Rabi model with a Stark term and a Kerr term: third level of a sector

A doublet (σz = ±1, σ₊ = σ₋† = |↑⟩⟨↓|) couples to an untruncated oscillator a. In units of a's quantum,
H = a†a + 0.1σz + 0.1σz a†a + 0.02a†²a² + 0.6(a + a†)(σ₊ + σ₋).
Enclose the third-lowest eigenvalue E among the states that H connects to |0,↑⟩ (no quanta).

Bounds are rounded outwards (lower ones down, upper ones up). Gaps come from the printed numbers.

aσ₋ annihilates |0,↑⟩, and a†σ₋ and a†σ₊ alternately generate |0,↑⟩, |1,↓⟩, |2,↑⟩, |3,↓⟩, |4,↑⟩, …. In this chain d(n) = ⟨n|H|n⟩ and β(n) = ⟨n−1|H|n⟩², counting sites from 0.
|2j,↑⟩: d(2j) = 2j + 0.1 + 0.1(2j) + 0.02(2j)(2j−1) = 0.08j² + 2.16j + 0.1, β(2j) = 0.36(2j).
|2j+1,↓⟩: d(2j+1) = (2j+1) − 0.1 − 0.1(2j+1) + 0.02(2j+1)(2j) = 0.08j² + 1.84j + 0.8, β(2j+1) = 0.36(2j+1).
Thus d = 0.1, 0.8, 2.34, 2.72, 4.74, 4.8, 7.3, 7.04, … and β = 0, 0.36, 0.72, 1.08, 1.44, 1.8, 2.16, 2.52, ….

For any weight q > 0, a link can lower the energy by at most qψ(n)² + (β/q)ψ(n−1)², by a completed square. So H ≥ diag R, with R(n) = d(n) − q(n) − β(n+1)/q(n+1) and q(0) = 0. For the tail, q(2j) = 0.6(2j) and q(2j+1) = 0.5(2j+1) give
R(2j) = 0.08j² + 2.16j + 0.1 − 0.6(2j) − 0.72 = 0.08j² + 0.96j − 0.62,
R(2j+1) = 0.08j² + 1.84j + 0.8 − 0.5(2j+1) − 0.6 = 0.08j² + 0.84j − 0.3.
Beyond site 7, R(n) ≥ R(9) = 4.34 ≥ x = 1.603, so there the pivots of H − x, eliminated inwards by p(n) = d(n) − x − β(n+1)/p(n+1), are at least q(n). From q(8) = 4.8, rounding down:
p(7): 5.437 − 2.88/4.8 → 4.837
p(6): 5.697 − 2.52/4.837 → 5.176
p(5): 3.197 − 2.16/5.176 → 2.779
p(4): 3.137 − 1.8/2.779 → 2.489
p(3): 1.117 − 1.44/2.489 → 0.538
p(2): 0.737 − 1.08/0.538 → −1.271
p(1): −0.803 + 0.72/1.271 → −0.237
p(0): −1.503 + 0.36/0.237 → 0.015
With two negative pivots, Sylvester's law of inertia allows at most two levels below x, so E ≥ 1.603.

Cutting the chain after site 7 can only raise each level (Ritz). At x = 1.605, rounding up:
p(7): 5.435 → 5.435
p(6): 5.695 − 2.52/5.435 → 5.232
p(5): 3.195 − 2.16/5.232 → 2.783
p(4): 3.135 − 1.8/2.783 → 2.489
p(3): 1.115 − 1.44/2.489 → 0.537
p(2): 0.735 − 1.08/0.537 → −1.276
p(1): −0.805 + 0.72/1.276 → −0.24
p(0): −1.505 + 0.36/0.24 → −0.005
Three are negative, so E < 1.605.

Likewise, with more digits and enough sites to converge, for levels 1 to 4:
level | uncoupled | lower | upper
1 | 0.1 | −0.3377 | −0.3376
2 | 0.8 | 0.6868 | 0.6869
3 | 2.34 | 1.6041 | 1.6042
4 | 2.72 | 2.9506 | 2.9507
Levels 2 and 3 stay at least 0.917 apart.

Levels 2 to 4 have the mean spacing D ≈ 1.13. Each row is a separate certificate, whose pivots keep more digits than the worked ones.
last site kept | lower (pivots) | upper (chain cut there) | gap/D | time
2 | 0.62 (tail) | 2.74 | 1.9 | 3 ms
3 | 1.59 | 1.88 | 0.26 | 3 ms
5 | 1.599 | 1.613 | 0.012 | 3 ms
6 | 1.6037 | 1.6051 | 0.0012 | 3 ms
8 | 1.6041604 | 1.6041665 | 5.4e-6 | 3 ms
10 | 1.604162966 | 1.604162977 | 9.7e-9 | 4 ms
(tail): set by the least R further out.

The uncertified eigenvector's largest weights are 44% on |3,↓⟩, 27% on |1,↓⟩ and 12% on |2,↑⟩, with ⟨a†a⟩ ≈ 2.38 and ⟨σz⟩ ≈ −0.468.